A spin-8 Bose gas with collision energies 5, 5, 6, 0, 8, 1, 1, 2, 6: bounds for all particle numbers

N bosons of spin f = 8 share one spatial mode, so each has 17 states. With n_F the number of pairs of total spin F = 0, 2, 4, 6, 8, 10, 12, 14, 16,
H = 5 n₀ + 5 n₂ + 6 n₄ + 8 n₈ + n₁₀ + n₁₂ + 2 n₁₄ + 6 n₁₆.
Bound the ground-state energy E_N for every N, and the energy per pair e = lim 2E_N/N².

Bounds are rounded outwards (lower ones down, upper ones up), and the certificate's constant and x_F terms down. Gaps and percentages come from the printed numbers, and pair fractions are rounded to sum to 1.

The energy per pair is linear in the fractions x_F of pairs with each F, and any condensate bounds it from above. In one Zeeman state the x_F are squared Clebsch–Gordan coefficients, and the energies are about 6 for |8⟩, 4.065 for |7⟩, 3.253 for |6⟩, 2.926 for |5⟩, 4.331 for |4⟩, 3.294 for |3⟩, 3.899 for |2⟩, 3.942 for |1⟩ and 3.961 for |0⟩. The lowest has x = (0, 0, 0, 0, 0, 286/1035, 364/2001, 91/465, 2800/8091). Among all superpositions of two Zeeman states, the following have the two lowest interior minima. The state √p |6⟩ + √(1 − p) |−1⟩ has at most 3.2532 p² + 3.9422 (1 − p)² + 2.3051 p(1 − p), which is at most 2.351 at p = 0.57. The state √p |6⟩ + √(1 − p) |−5⟩ has at most 3.2532 p² + 2.9261 (1 − p)² + 3.3379 p(1 − p), which is at most 2.370 at p = 0.442. Varying all 17 amplitudes gives e ≤ 1.902, with x ≈ (0, 0.0440, 0.0003, 0.2375, 0.0005, 0.1623, 0.1818, 0.2275, 0.1461).

For k = 1, …, 16, the rank-k multipole's square, N + 2 Σ R_k(F) n_F with the 6j symbol R_k(F) = 17{8 8 F; 8 8 k}, isn't negative. So G_k = Σ R_k(F) x_F ≥ −1/(N − 1), which tends to 0. Minimizing over the x_F under such conditions bounds e from below. Start from e ≥ 0 at x₆ = 1, and each time impose the violated one that gains most. Only the closest runners-up are named, and bounds come from the unrounded minima.
1. G₁ = (−72 x₀ − 69 x₂ − 62 x₄ − 51 x₆ − 36 x₈ − 17 x₁₀ + 6 x₁₂ + 33 x₁₄ + 64 x₁₆)/72 is −17/24 there. Imposing G₁ ≥ 0 gives e ≥ 0.894, at x₆ = 2/19 and x₁₂ = 17/19. In its place, G₄ (which was −0.42) would give 0.549, G₁₃ (which was −0.20) would give 0.500 and G₆ (which was −0.10) would give 0.461.
2. G₂ = (2280 x₀ + 1999 x₂ + 1390 x₄ + 565 x₆ − 300 x₈ − 965 x₁₀ − 1126 x₁₂ − 415 x₁₄ + 1600 x₁₆)/2280 is −0.416 there. Imposing G₂ ≥ 0 gives e ≥ 1.255, at x₆ = 64/161, x₁₄ = 128/217 and x₁₆ = 9/713. In its place, G₇ (which was −0.30) would give 1.102, G₆ (which was −0.20) would give 1.068 and G₃ (which was −0.11) would give 1.067.
3. G₁₃ ≈ −x₀ + 0.3969 x₂ − 0.095 x₄ − 0.202 x₆ + 0.354 x₈ + 0.202 x₁₀ + 0.0282 x₁₂ + 0.001 x₁₄ + 5×10⁻⁶ x₁₆ is −0.0797 there. Imposing G₁₃ ≥ 0 gives e ≥ 1.705, at x₂ ≈ 0.088, x₆ ≈ 0.245, x₁₀ ≈ 0.069 and x₁₄ ≈ 0.598. In its place, G₄ (which was −0.33) would give 1.640.
4. G₄ = (8892 x₀ + 5421 x₂ − 217 x₄ − 3759 x₆ − 2466 x₈ + 1885 x₁₀ + 3081 x₁₂ − 2535 x₁₄ + 2704 x₁₆)/8892 is −0.206 there. Imposing G₄ ≥ 0 gives e ≥ 1.835, at x₆ ≈ 0.270, x₁₀ ≈ 0.251, x₁₂ ≈ 0.135, x₁₄ ≈ 0.153 and x₁₆ ≈ 0.191. In its place, G₁₀ (which was −0.029) would give 1.757.
5. G₉ = (−17480 x₀ + 5175 x₂ + 690 x₄ − 3915 x₆ + 5084 x₈ − 5309 x₁₀ + 5110 x₁₂ + 2761 x₁₄ + 64 x₁₆)/17480 is −0.0724 there. Imposing G₉ ≥ 0 gives e ≥ 1.861, at x₂ ≈ 0.036, x₆ ≈ 0.251, x₁₀ ≈ 0.152, x₁₂ ≈ 0.195, x₁₄ ≈ 0.215 and x₁₆ ≈ 0.151. In its place, G₆ (which was −0.012) would give 1.847.
All 16 now hold. As Σ x_F = 1,
5 x₀ + 5 x₂ + 6 x₄ + 8 x₈ + x₁₀ + x₁₂ + 2 x₁₄ + 6 x₁₆ ≥ 1.8603 + 1.92 G₁ + 3.1 G₂ + 4.14 G₁₃ + 0.834 G₄ + 0.358 G₉ + 5.6237 x₀ + 0.004 x₂ + 4.3027 x₄ + 6.1691 x₈,
so for every N, 1.8603 N(N − 1) − 10.352 N ≤ 2E_N ≤ 1.902 N(N − 1). This certificate is rounded. The unrounded one, which isn't printed, proves the stronger 1.861.

Unrounded, the best condensate has, for k ≤ 8, G₁ ≈ 0.00019, G₂ ≈ 0.00011, G₃ ≈ 0.0036, G₄ ≈ 0.0033, G₅ ≈ 0.10, G₆ ≈ 0.023, G₇ ≈ 0.037, G₈ ≈ 0.15. With its energy rounded up to 1.902, the excess of 0.0417 over 1.8603 comes from the certificate's terms (multiplier times value in the unrounded state), led by 4.14·0.00778 for G₁₃ (77%), 6.1691·0.000467 for x₈ (7%), 0.834·0.00326 for G₄ (7%) and 4.3027·0.000276 for x₄ (3%). The other 6% is rounding and smaller terms.

Any q of the bosons have at least the q-particle ground energy, so that energy per pair also bounds e. It can be taken for the plain H, or after subtracting the best multiples of the G_k.
q | levels | e ≥, plain | e ≥, with G_k | gap | time
2 | 9 | 0.000 | 1.861 | 2.7% | 1 ms
3 | 41 | 0.412 | 1.861 | 2.7% | 0.2 s
4 | 177 | 1.014 | 1.861 | 2.7% | 0.6 s
Gaps are shares of 58/17 − 1.902, the gain over the mean pair energy. So 1.861 ≤ e ≤ 1.902, with the lower bound from the unrounded certificate. With the energy capped at that upper bound, the linear program proves that the optimal condensate has x₀ ≤ 0.006 and a spin per boson, √(72 G₁), of at most 1.24.

At finite N, the bounds on E_N are:
N | ≥ (same certificate) | ≥ (linear program at this N) | ≤ (diagonalization) | ≤ (condensate)
4 | −9.6 | 2.8 | 6.1 | 11.5
5 | −7.3 | 5.9 | 12.2 | 19.1
6 | −3.2 | 10.4 | 19.7 | 28.6
8 | 10.6 | 23.0 | 41.5 | 53.3